Be₂⁷⁺ at a bond length of 1, lowest πu state: a lower bound from the local energy, built term by term

An electron moves around two fixed nuclei on the z axis: A, of charge 4, at z = −0.5, and B, of charge 4, at z = 0.5. Its distances are a from A and b from B. E is the lowest level with angular momentum 1 about the z axis. In atomic units, without the constant Coulomb energy between A and B,
  H = −∇²/2 + V, with V = −4/a − 4/b.
A large variational calculation gives E ≈ −5.61319 (computed), and the continuum for this symmetry starts at 0. The task is to prove a lower bound without a basis set.

Use the prolate spheroidal coordinates λ = a + b and μ = a − b, and let p = λ² − μ², so that λ ≥ 1, −1 ≤ μ ≤ 1 and V = −16λ/p. The lowest state is unique and has no nodes beyond those that its symmetry forces, so it is χ times a function of λ and μ that is even in μ, where χ = x + iy. As ∇²χ = 0, ∇²(χf) = χΔf, where Δf = ∇²f + 2∇χ·∇f/χ. Then
  |∇λ|² = 4(λ² − 1)/p, |∇μ|² = 4(1 − μ²)/p, ∇λ·∇μ = 0, Δλ = 16λ/p, Δμ = −16μ/p.

The local energy of φ = χ exp(−S) is
  W = Hφ/φ = V + ΔS/2 − |∇S|²/2.
For any state ψ of this form, integration by parts gives ⟨ψ|H − W|ψ⟩ = ∫|∇ψ − ψ∇φ/φ|²/2 ≥ 0, so E ≥ inf W (Barta's inequality). Here S must be finite inside the region. It may have cusps, but no kink across a surface, which would add a delta function to W. W is concave in the coefficients of S, so optimizing them is a convex problem with one constraint for each configuration, and only a few constraints are active. Adding a multiple of f to S changes W at the rate Δf/2 − ∇S·∇f. It can raise the best bound by at most its coefficient times the sum of these rates, weighted by the active constraints' Lagrange multipliers. Limits are for ε → 0⁺. Where W diverges, the constraint is that its leading coefficient is not negative, and the rates are those of that coefficient. The rates use the printed coefficients. Multipliers and optimized values are only computed. The multipliers add up to 1, apart from those where W diverges, and negligible ones are left out. “Proved” means that W ≥ the bound, with its denominators cleared, was verified rigorously for all configurations by Bernstein subdivision. Proved bounds are rounded down, and the gaps and their percentages come from the bounds and E as printed.

Start with S = αλ, for which
  W = −2α²(λ² − 1)/p + 8(α − 2)λ/p.
With α = 2, E ≥ −8 is proved, which leaves a gap of 2.4 to the computed E.
At the optimum, the active constraints are:
  (1) λ = 3, μ = 1 (on the axis, 1.0 from B): W = −2α² + 3α − 6, multiplier 1
  (2) λ = 1 + ε, μ = 1 (at B): εW → 4α − 8, multiplier 1.3

Each new term comes from a scan of simple ones, with constants sized from the variational wave function. Every candidate in turn is added, with all the coefficients roughly optimized, and one is picked by how much of the gap it closes, with a penalty for a long Δf. The other candidates shown are sampled afterwards, favouring those that gain, but leaving out any that beat it or nearly tie. Pairs of the candidates shown are tried too, though some may be skipped. A pair is kept only if it looks clearly better than those tried that include the term picked and have no tiny coefficient. The search also tries dropping a term that it added earlier, or changing any constant in it. These tries are reported only when they are adopted.

Round 1. About 40 candidates are tried for a term βf, including these:
  f = 1/λ², Δf = −8(3/λ⁴ + 1/λ²)/p.
  f = μ²/λ, Δf = 8(1/λ − μ²/λ³ − 6μ²/λ)/p.
  f = ln(2 + λ²), Δf = (8(5λ² − 1)/(2 + λ²) + 16(λ² − λ⁴)/(2 + λ²)²)/p.
  f = μ²/(5 + λ), Δf = (8(1 − 5μ²)/(5 + λ) − 16λμ²/(5 + λ)² + 8μ²(λ² − 1)/(5 + λ)³)/p.
  f = μ²/(0.5 + μ²), Δf = (8(1 − 5μ²)/(0.5 + μ²) + 8(9μ⁴ − 5μ²)/(0.5 + μ²)² + 32(μ⁴ − μ⁶)/(0.5 + μ²)³)/p.
  f = ln(λ), Δf = 4(1/λ² + 3)/p.
With all the coefficients optimized again:
  f | rates at (1), (2) | weighted sum | best β | bound
  1/λ² | 0.52, −8 | −9.9 | no gain (meaning under about 1% of what is left to gain)
  μ²/λ | 0.037, −12 | −16 | −0.58 | −6.15
  ln(2 + λ²) | −3.0, 2.7 | 0.51 | no gain
  μ²/(5 + λ) | −0.16, −1.4 | −2.0 | −2.1 | −5.72
  μ²/(0.5 + μ²) | −0.44, −1.8 | −2.8 | −0.59 | −6.81
  ln(λ) | −1.9, 4 | 3.3 | no gain
Keep μ²/(5 + λ), so that S = αλ + βμ²/(5 + λ).
With β = −2.1 and α = 1.52, E ≥ −5.721 is proved, which leaves a gap of 0.11.
At the optimum, the active constraint is:
  (1) λ = 1.85, μ = 0.5 (0.68 from B): multiplier 1

Round 2. About 40 candidates are tried for a term γf, including these:
  f = λμ², Δf = 8(λ − 3λμ²)/p.
  f = μ²/(0.5 + μ²).
  f = μ²/(0.5 + λ), Δf = (8(1 − 5μ²)/(0.5 + λ) − 16λμ²/(0.5 + λ)² + 8μ²(λ² − 1)/(0.5 + λ)³)/p.
  f = ln(5 + λ + μ) + ln(5 + λ − μ), Δf = (16(λ − μ)/(5 + λ + μ) + 4(μ² − λ²)/(5 + λ + μ)² + 16(λ + μ)/(5 + λ − μ) + 4(μ² − λ²)/(5 + λ − μ)²)/p.
  f = ln(0.5 + λ + μ) + ln(0.5 + λ − μ), Δf = (16(λ − μ)/(0.5 + λ + μ) + 4(μ² − λ²)/(0.5 + λ + μ)² + 16(λ + μ)/(0.5 + λ − μ) + 4(μ² − λ²)/(0.5 + λ − μ)²)/p.
  f = ln(2 + λ² − μ²), Δf = (16(λ² − μ² − λ⁴ + μ⁴)/(2 + λ² − μ²)² − 8(2 − 5λ² − 5μ²)/(2 + λ² − μ²))/p.
With all the coefficients optimized again:
  f | rate at (1) | best γ | bound
  λμ² | −0.050 | −0.078 | −5.718
  μ²/(0.5 + μ²) | −1.1 | −0.0027 | −5.718
  μ²/(0.5 + λ) | 0.049 | 0.37 | −5.702
  ln(5 + λ + μ) + ln(5 + λ − μ) | −0.069 | −0.60 | −5.689
  ln(0.5 + λ + μ) + ln(0.5 + λ − μ) | −0.66 | −0.092 | −5.669
  ln(2 + λ² − μ²) | −0.21 | −0.22 | −5.680
Keep ln(0.5 + λ + μ) + ln(0.5 + λ − μ), so that S = αλ + βμ²/(5 + λ) + γ(ln(0.5 + λ + μ) + ln(0.5 + λ − μ)).
With γ = −0.09, β = −2.14 and α = 1.5873, E ≥ −5.671 is proved, which leaves a gap of 0.058.
At the optimum, the active constraints are:
  (1) λ = 1.5, μ = 0.1 (0.70 from B): multiplier 0.57
  (2) λ = 2.73, μ = 1 (on the axis, 0.87 from B): multiplier 0.43
  (3) λ = 1 + ε, μ = 1 (at B): εW → 4α − 13β/9 + 16γ − 8, multiplier 0.023
Constraint (2) lies on μ = 1, where
  W = 16γ/((2λ − 1)(λ² − 1)) + 16γλ/((2λ − 1)(λ² − 1)) − 8γ/(2λ − 1)² − 8γ/((1.5 + λ)(λ² − 1)) + 8γλ/((1.5 + λ)(λ² − 1)) − 2γ/(1.5 + λ)² − 16β/((5 + λ)(λ² − 1)) − 8βλ/((5 + λ)²(λ² − 1)) + 4β/(5 + λ)³ + 8(α − 2)λ/(λ² − 1) − 2(α + 2γ/(2λ − 1) + γ/(1.5 + λ) − β/(5 + λ)²)².

Round 3. About 35 candidates are tried for a term δf, including these:
  f = λμ².
  f = 1/λ, Δf = −8(1/λ³ + 1/λ)/p.
  f = μ²/(2 + λ), Δf = (8(1 − 5μ²)/(2 + λ) − 16λμ²/(2 + λ)² + 8μ²(λ² − 1)/(2 + λ)³)/p.
  f = ln(2 − μ²), Δf = (8(5μ² − 1)/(2 − μ²) + 16(μ⁴ − μ²)/(2 − μ²)²)/p.
  f = λ², Δf = 8(5λ² − 1)/p. It makes ε²W → −8δ² at λ = 1/ε + 1, μ = 0, so δ = 0.
  f = ln(2 + λ² − μ²).
With all the coefficients optimized again:
  f | rates at (1), (2), (3) | weighted sum | best δ | bound
  λμ² | 2.6, −9.6, −4 | −2.7 | −0.0060 | −5.659
  1/λ | −0.23, 0.58, −4 | 0.026 | no gain
  μ²/(2 + λ) | 0.49, −0.36, −3.1 | 0.053 | 0.26 | −5.663
  ln(2 − μ²) | −0.87, 2.5, 8 | 0.76 | 0.095 | −5.649
  ln(2 + λ² − μ²) | 0.986, −1.92, 8 | −0.080 | −0.084 | −5.666
Keep ln(2 − μ²), so that S = αλ + βμ²/(5 + λ) + γ(ln(0.5 + λ + μ) + ln(0.5 + λ − μ)) + δ ln(2 − μ²).
With δ = 0.09, γ = −0.133, β = −1.98 and α = 1.638, E ≥ −5.651 is proved, which leaves a gap of 0.038.

So far, S = 1.638λ − 1.98μ²/(5 + λ) − 0.133(ln(0.5 + λ + μ) + ln(0.5 + λ − μ)) + 0.09 ln(2 − μ²)
gives E ≥ −5.651. The gap is 1.6% of the first one, and 0.67% of the binding energy. Optimized, all the terms give −5.649, and leaving out one that was added earlier would give:
  without μ²/(5 + λ): −5.750
  without ln(0.5 + λ + μ) + ln(0.5 + λ − μ): −5.719

The search went further. Those steps are left out, as each gained little or was not proved, but they did lead to a better bound. The best one proved is E ≥ −5.649, which leaves a gap of 0.036, and comes from
  S = 1.633λ − 1.96μ²/(5 + λ) − 0.113(ln(0.5 + λ + μ) + ln(0.5 + λ − μ)) + 0.07 ln(2 − μ²) − 0.04 ln(0.5 + λ).